Glauber dynamics of a lattice gas on the anisotropic honeycomb lattice

Every site of the anisotropic honeycomb lattice (each site has 2 zigzag bonds and 1 vertical bond) has a particle (●) or none (○). A configuration's weight has a factor 3 per zigzag bond with both ends occupied, 3/2 per vertical bond with both ends occupied and 1/5 per particle. At rate 1 each site is redrawn given the rest. Bound the generator's least nonzero decay rate Δ, for all large periodic systems whose sides are multiples of 6 cells.

All bounds and ranges are rounded outwards (lower limits down, upper ones up). The percentage width comes from the printed bounds.

Dobrushin's bound. A one-site difference between two coupled copies heals at rate 1. It spreads to a neighbour no faster than its influence, the total variation by which it changes that neighbour's law. So Δ ≥ 1 − Σ influence. Throughout, outside neighbours are treated as independent, even if shared or adjacent, which only adds cases. A site's law, as one neighbour (the partner) changes, with one row for each value of its odds:
other neighbours | odds ●:○ without the partner | P(●) if the partner is ●, ○ | influence
zigzag bond:
zigzag ●, vertical ● | 9:10 | 27/37, 9/19 | 180/703
zigzag ●, vertical ○ | 3:5 | 9/14, 3/8 | 15/56
zigzag ○, vertical ● | 3:10 | 9/19, 3/13 | 60/247
zigzag ○, vertical ○ | 1:5 | 3/8, 1/6 | 5/24
vertical bond:
zigzag ●● | 9:5 | 27/37, 9/14 | 45/518
zigzag ●○ | 3:5 | 9/19, 3/8 | 15/152
zigzag ○○ | 1:5 | 3/13, 1/6 | 5/78
Here 1 − (2·15/56 + 1·15/152) gives Δ ≥ 0.365.

Pairs. Minus the generator is a sum H of projectors hₓ = 1 − (conditional average over site x), which commute unless adjacent, so H² ≥ H + Σ{h,h′} over bonds. Also {h,h′} ≥ −c(h + h′), with c the two sites' maximal correlation given the rest. The largest distinct values:
bond | their odds without each other | joint weights | c²
zigzag | 3:5, 3:5 | [[27,15], [15,25]] | 450²/(42·40·42·40) = 225/3136
vertical | 3:5, 3:5 | [[27,30], [30,50]] | 450²/(57·80·57·80) = 225/23104
So the largest c on each bond equals the largest influence, and this gains nothing on Dobrushin.

The coefficient of h may depend on the other sites, which h leaves alone. An exact check shows {h,h′} + ah + a′h′ ≥ 0 with these a, listed by the site's odds without its partner, for partner ●, ○:
zigzag bond: 9:10 → 0.24, 0.29; 3:5 → 0.25, 0.3; 3:10 → 0.22, 0.27; 1:5 → 0.17, 0.26
vertical bond: 9:5 → 0.11, 0.1; 3:5 → 0.08, 0.12; 1:5 → 0.06, 0.07
Over its bonds, a site's a add up to 2·0.24 + 0.11 = 0.59 amid zigzag ●●, vertical ●; 2·0.25 + 0.1 = 0.6 amid zigzag ●●, vertical ○; 0.29 + 0.22 + 0.08 = 0.59 amid zigzag ●○, vertical ●; 0.3 + 0.17 + 0.12 = 0.59 amid zigzag ●○, vertical ○; 2·0.27 + 0.06 = 0.6 amid zigzag ○○, vertical ●; 2·0.26 + 0.07 = 0.59 amid zigzag ○○, vertical ○. The largest possible sum is 0.6, so Δ ≥ 0.4.

Clusters. A semidefinite program shares the products in H² among the bonds and the connected sets of k sites, so that each set's Σb{h,h′} + Σah is ≥ 0 for every boundary. Then Δ ≥ 1 − Σa, summed over the sets that contain a site.
k | shapes | boundary cases | Δ ≥ (each a constant) | Δ ≥ (each a depends on the neighbours) | unknowns in the latter | seconds
2 | 2 | 16 | 0.365 | 0.422 | 14 | 0.02
3 | 2 | 60 | 0.386 | 0.433 | 55 | 0.06
4 | 5 | 187 | 0.404 | 0.439 | 132 | 1
5 | 8 | 698 | 0.410 | 0.440 | 345 | 32
Without the positive products of non-neighbours, k = 5 gives 0.428.

Upper bound. Δ ≤ ⟨H²⟩/⟨H⟩ for any test function. Take Σεₓuₓ, with u = 1, 0 on ●, ○ and ε of one sign. With dₓ = hₓuₓ, the ratio is 1 + 2Σ_bonds Re(ε*ε′)⟨dd′⟩/Σ_sites |ε|²⟨d²⟩. Each average lies between its extremes over all boundary conditions of a surrounding patch:
patch | ⟨d²⟩ | ⟨dd′⟩ zigzag | ⟨dd′⟩ vertical | Δ ≤
6 sites (0.01 s) | 0.185 to 0.215 | −0.0533 to −0.0421 | −0.0191 to −0.0141 | 0.543
10 sites (0.01 s) | 0.192 to 0.208 | −0.0516 to −0.0437 | −0.0182 to −0.015 | 0.508
14 sites (0.03 s) | 0.194 to 0.204 | −0.0492 to −0.0454 | −0.0175 to −0.0156 | 0.479
20 sites (0.4 s) | 0.196 to 0.202 | −0.0482 to −0.0459 | −0.0169 to −0.0159 | 0.467
Per cell, the last is 1 + (−4·0.0459 − 2·0.0159)/(2·0.202). So 0.440 ≤ Δ ≤ 0.467, a width of 5.8% of the upper bound.